A particle in a polyomino of 13 squares

· · · A B ·
· C D E F G
· H I J K ·
L M · · · ·

A to M are unit squares. Bound the lowest eigenvalue λ of the continuum −∇² in the lettered region, with ψ = 0 on its walls. Where is the coarse lower bound's slack?

Bounds are rounded outwards (lower ones down, upper ones up). Gaps come from the printed bounds.

Enlarging the region lowers λ, so the enclosing 6×4 box gives λ ≥ π²(1/36 + 1/16) ≥ 0.8910. Rounding it into a disc of the same area 13 also lowers it (Faber–Krahn), so λ ≥ 2.4048²π/13 ≥ 1.397. Along a wall-to-wall chord of length ℓ, the kinetic energy is at least π²/ℓ² per unit probability. Summed over the axis-parallel chords through a point, 1/ℓ² is 1/25 + 1/9 = 34/225 in C, E and F; 1/16 + 1/9 = 25/144 in H, J and K; 1/25 + 1/4 = 29/100 in D; 1/16 + 1/4 = 5/16 in I; 1/9 + 1/4 = 13/36 in A, B and M; 1/25 + 1 = 26/25 in G; and no less in L. So λ ≥ 34π²/225 ≥ 1.491.

The inscribed 4×2 rectangle CDEFHIJK gives λ ≤ 5π²/16 ≤ 3.085. A better trial state mixes the normalized ground states of three rectangles, each extended by zero: u₁ on CDEFHIJK (4×2, level 3.085), u₂ on ABEFJK (2×3, level 3.565) and u₃ on CDEFG (5×1, level 10.27). Where they overlap, (∫uᵢuⱼ, ∫∇uᵢ·∇uⱼ) is (0.486, 0.834) for u₁u₂; (0.558, 1.60) for u₁u₃; (0.528, 0.788) for u₂u₃. These are rounded to the safe side, and ψ = 10u₁ + 7u₂ + u₃ has ∫ψ² ≥ 236.592 and ∫|∇ψ|² ≤ 653.247, so λ ≤ 2.762.

Hersch's method gives each shared edge its own number p, and adds p∫ψ² over that edge to the energy on one side and −p∫ψ² on the other, which changes nothing in total. Each square then separates into intervals with these Robin coefficients at their ends (∞ at walls), and λ is at least the lowest square's level. The table gives each interval's two coefficients and its ground state, with rounded constants and coordinates measured within the square, and adds up the exact levels, each rounded down.

square | x ends: ground state | y ends: ground state | level ≥
A | (∞, 0.24): sin(1.71x) | (−1.21, ∞): sinh(0.811(1−y)) | 2.924 − 0.658 = 2.266
B | (−0.24, ∞): sin(1.40(1−x)) | (−0.89, ∞): sin(0.568(1−y)) | 1.963 + 0.322 = 2.285
C | (∞, −0.98): sin(0.244x) | (−0.12, ∞): sin(1.49(1−y)) | 0.059 + 2.221 = 2.280
D | (0.98, −0.77): sinh(0.714x + 0.93) | (0.17, ∞): sin(1.67(1−y)) | −0.511 + 2.795 = 2.284
E | (0.77, 0.32): cos(0.981x − 0.67) | (0.39, 1.21): cos(1.14y − 0.33) | 0.962 + 1.306 = 2.268
F | (−0.32, 2.77): sin(0.915(1−x) + 0.32) | (0.76, 0.89): cos(1.20y − 0.56) | 0.837 + 1.443 = 2.280
G | (−2.77, ∞): sinh(2.75(1−x)) | (∞, ∞): sin(πy) | −7.548 + 9.869 = 2.321
H | (∞, −0.66): sin(0.976x) | (1.98, 0.12): sin(1.15y + 0.53) | 0.953 + 1.320 = 2.273
I | (0.66, −0.29): sin(0.399x + 0.54) | (∞, −0.17): sin(1.45y) | 0.158 + 2.115 = 2.273
J | (0.29, 0.4): cos(0.806x − 0.35) | (∞, −0.39): sin(1.27y) | 0.649 + 1.622 = 2.271
K | (−0.4, ∞): sin(1.26(1−x)) | (∞, −0.76): sin(0.828y) | 1.598 + 0.686 = 2.284
L | (∞, −2.77): sinh(2.75x) | (∞, ∞): sin(πy) | −7.548 + 9.869 = 2.321
M | (2.77, ∞): sin(2.42(1−x)) | (∞, −1.98): sinh(1.89y) | 5.870 − 3.580 = 2.290

Hence λ ≥ 2.266, set by A. Subdividing tightens this. Each row below uses the optimal p on its grid for the lower bound, and Rayleigh–Ritz with piecewise biquadratic functions for the upper one. Graded parts grow as 1:3:5:… from both ends.

parts per side | numbers p | functions | lower | upper | gap/upper | time
1 | 16 | 33 | 2.275 | 2.467 | 7.8% | 7 ms
2 equal | 84 | 169 | 2.341 | 2.444 | 4.2% | 20 ms
4 equal | 376 | 753 | 2.386 | 2.435 | 2.0% | 40 ms
8 equal | 1584 | 3169 | 2.410 | 2.432 | 0.90% | 0.1 s
8 graded | 1584 | 3169 | 2.419 | 2.430 | 0.45% | 0.2 s
16 graded | 6496 | 12993 | 2.4264 | 2.4296 | 0.13% | 0.8 s

The certificate's 2.266 closes 83% of the gap between the chords' 1.491 and the upper bound 2.4296.

With undivided squares, the best p makes all 13 levels equal, and their Lagrange multipliers act as probabilities. On the best trial state the 13 inequalities have a total slack of 2.4296 − 2.275 ≈ 0.15. The shares, uncertified, are:

square | multiplier | trial probability | slack
E | 30.8% | 30.9% | 48.8%
F | 17.0% | 16.8% | 21.9%
J | 13.9% | 15.4% | 0.6%
D | 10.5% | 10.4% | 7.6%
I | 9.1% | 9.0% | 1.4%
K | 5.0% | 5.6% | 2.3%
A | 5.2% | 4.5% | 6.6%
B | 4.3% | 3.8% | 1.8%
H | 2.1% | 1.7% | 5.8%
C | 1.3% | 1.5% | <0.1%
G | 0.6% | 0.4% | 2.1%
M | 0.2% | <0.1% | 1.1%
L | <0.1% | <0.1% | <0.1%